Three lower bounds compared for a quadratic-plus-sextic potential in two dimensions

(a) A particle in two dimensions has H = −∇² + V with V = r⁶/2 + 2r² (ħ²/2m = 1). E₀ is its lowest energy with angular momentum ℓ = 1. Bound E₀ by a solvable potential, by a factorization and by Temple's inequality.
(b) As in (a), with V = r⁶/2 + 4r².

Bounds are rounded outwards (lower ones down, upper ones up), and energy variances are rounded up. Gaps, percentages and ratios of misses come from the rounded numbers as printed.

(a) Writing ψ = re^(iθ)f(r) makes f a radial function in 4 dimensions, with ∇²f = f″ + 3f′/r and weight r³.

The harmonic potential V₀ = 4r² has levels eₙ = 2(4n + 4). Since
  V − V₀ + 25/16 = r⁶/2 − 2r² + 25/16 = (1/2)r²(r² − 1)² + (r² − 5/4)² ≥ 0
min–max gives E₀ ≥ 8 − 25/16 = 103/16.

For real W(r), integrating ‖f′ + Wf‖² by parts gives H = A†A + U, with A = d/dr + W and U = V + div W − W², where div W = W′ + 3W/r (it is enough to treat f that vanish near r = 0). As A†A ≥ 0, E₀ ≥ inf U, and a number lies under U if the difference can be written with no negative term. With W = br³ + ar, U = (1/2 − b²)r⁶ − 2abr⁴ + (−a² + 6b + 2)r² + 4a, and inf U is largest near a = 1.77 and b = 0.312. For W = 3r³/10 + 53r/30,
  div W = 9r²/5 + 106/15 and W² = 9r⁶/100 + 53r⁴/50 + 2809r²/900
  U = 41r⁶/100 − 53r⁴/50 + 611r²/900 + 106/15
  U − 211/30 = 41r⁶/100 − 53r⁴/50 + 611r²/900 + 1/30 = (r² − 4/3)²(41r²/100 + 3/160) + 7r⁴/480 ≥ 0
so E₀ ≥ 211/30 > 7.033.

Let E₁ be the next level in this sector. The harmonic potential V₀ = 25r²/4 has levels eₙ = (5/2)(4n + 4). Since
  V − V₀ + 29/6 = r⁶/2 − 17r²/4 + 29/6 = (r² − 3/2)²(r²/2 + 3/16) + (21/16)(r² − 11/6)² ≥ 0
min–max gives E₁ ≥ 20 − 29/6 = 91/6. If E₁ ≥ ρ, then (H − E₀)(H − ρ) ≥ 0, so a state of mean energy η < ρ and variance σ² gives Temple's bounds η − σ²/(ρ − η) ≤ E₀ ≤ η.

For f = (1 + r²/2)φ with φ = e^(−3r²/2), (H − 7)f = (r⁸/4 + r⁶/2 − 7r⁴/2 + 3r²/2 + 1)φ. Averaging over the normalized φ², ⟨rⁿ⁺²⟩/⟨rⁿ⟩ = (n + 4)/6, so ⟨r²⟩ = 2/3, ⟨r⁴⟩ = 2/3, ⟨r⁶⟩ = 8/9, ⟨r⁸⟩ = 40/27, ⟨r¹⁰⟩ = 80/27, ⟨r¹²⟩ = 560/81, ⟨r¹⁴⟩ = 4480/243 and ⟨r¹⁶⟩ = 4480/81. Then
  ‖f‖² = ⟨r⁴/4 + r² + 1⟩ = 1/6 + 2/3 + 1 = 11/6
  (f, (H − 7)f) = ⟨r¹⁰/8 + r⁸/2 − 5r⁶/4 − 11r⁴/4 + 2r² + 1⟩ = 10/27 + 20/27 − 10/9 − 11/6 + 4/3 + 1 = 1/2
  ‖(H − 7)f‖² = ⟨r¹⁶/16 + r¹⁴/4 − 3r¹²/2 − 11r¹⁰/4 + 57r⁸/4 − 19r⁶/2 − 19r⁴/4 + 3r² + 1⟩ = 280/81 + 1120/243 − 280/27 − 220/27 + 190/9 − 76/9 − 19/6 + 2 + 1 = 995/486
so η = 7 + (1/2)/(11/6) = 80/11 and σ² = (995/486)/(11/6) − (3/11)² < 1.05. Thus E₀ ≥ 80/11 − 1.05/(91/6 − 80/11) > 7.139.

So 7.139 ≤ E₀ ≤ 7.273, a gap of 1.9% of the height above the bottom of the well. Numerically (uncertified) E₀ ≈ 7.2280. On the same scale the lower bounds 6.437, 7.033 and 7.139 miss it by 11%, 2.7% and 1.2%, and the upper by 0.62%. Here Temple's inequality comes 0.195/0.089 ≈ 2.2 times closer than the factorization.

(b) The harmonic potential V₀ = 49r²/9 has levels eₙ = (7/3)(4n + 4). Since
  V − V₀ + 1 = r⁶/2 − 13r²/9 + 1 = (r² − 1)²(r²/2 + 1) + r²/18 ≥ 0
min–max gives E₀ ≥ 28/3 − 1 = 25/3.

With W = br³ + ar, U = (1/2 − b²)r⁶ − 2abr⁴ + (−a² + 6b + 4)r² + 4a, and inf U is largest near a = 2.19 and b = 0.243. For W = r³/4 + 35r/16,
  div W = 3r²/2 + 35/4 and W² = r⁶/16 + 35r⁴/32 + 1225r²/256
  U = 7r⁶/16 − 35r⁴/32 + 183r²/256 + 35/4
  U − 35/4 = 7r⁶/16 − 35r⁴/32 + 183r²/256 = (7/16)r²(r² − 5/4)² + r²/32 ≥ 0
so E₀ ≥ 35/4 = 8.75.

The harmonic potential V₀ = 9r² has levels eₙ = 3(4n + 4). Since
  V − V₀ + 49/8 = r⁶/2 − 5r² + 49/8 = (1/2)r²(r² − 2)² + 2(r² − 7/4)² ≥ 0
min–max gives E₁ ≥ 24 − 49/8 = 143/8.

For f = φ = e^(−4r²/3), (H − 32/3)f = (r⁶/2 − 28r²/9)φ. Averaging over the normalized φ², ⟨rⁿ⁺²⟩/⟨rⁿ⟩ = 3(n + 4)/16, so ⟨r²⟩ = 3/4, ⟨r⁴⟩ = 27/32, ⟨r⁶⟩ = 81/64, ⟨r⁸⟩ = 1215/512 and ⟨r¹²⟩ = 229635/16384. Then
  (f, (H − 32/3)f) = ⟨r⁶/2 − 28r²/9⟩ = 81/128 − 7/3 = −653/384
  ‖(H − 32/3)f‖² = ⟨r¹²/4 − 28r⁸/9 + 784r⁴/81⟩ = 229635/65536 − 945/128 + 49/6 = 843017/196608
so η = 32/3 − 653/384 = 3443/384 and σ² = 843017/196608 − (653/384)² < 1.4. Thus E₀ ≥ 3443/384 − 1.4/(143/8 − 3443/384) > 8.808.

So 8.808 ≤ E₀ ≤ 8.967, a gap of 1.8% of the height above the bottom of the well. Numerically (uncertified) E₀ ≈ 8.9100. On the same scale the lower bounds 8.333, 8.750 and 8.808 miss it by 6.5%, 1.8% and 1.1%, and the upper by 0.64%. Here Temple's inequality comes 0.16/0.102 ≈ 1.6 times closer than the factorization.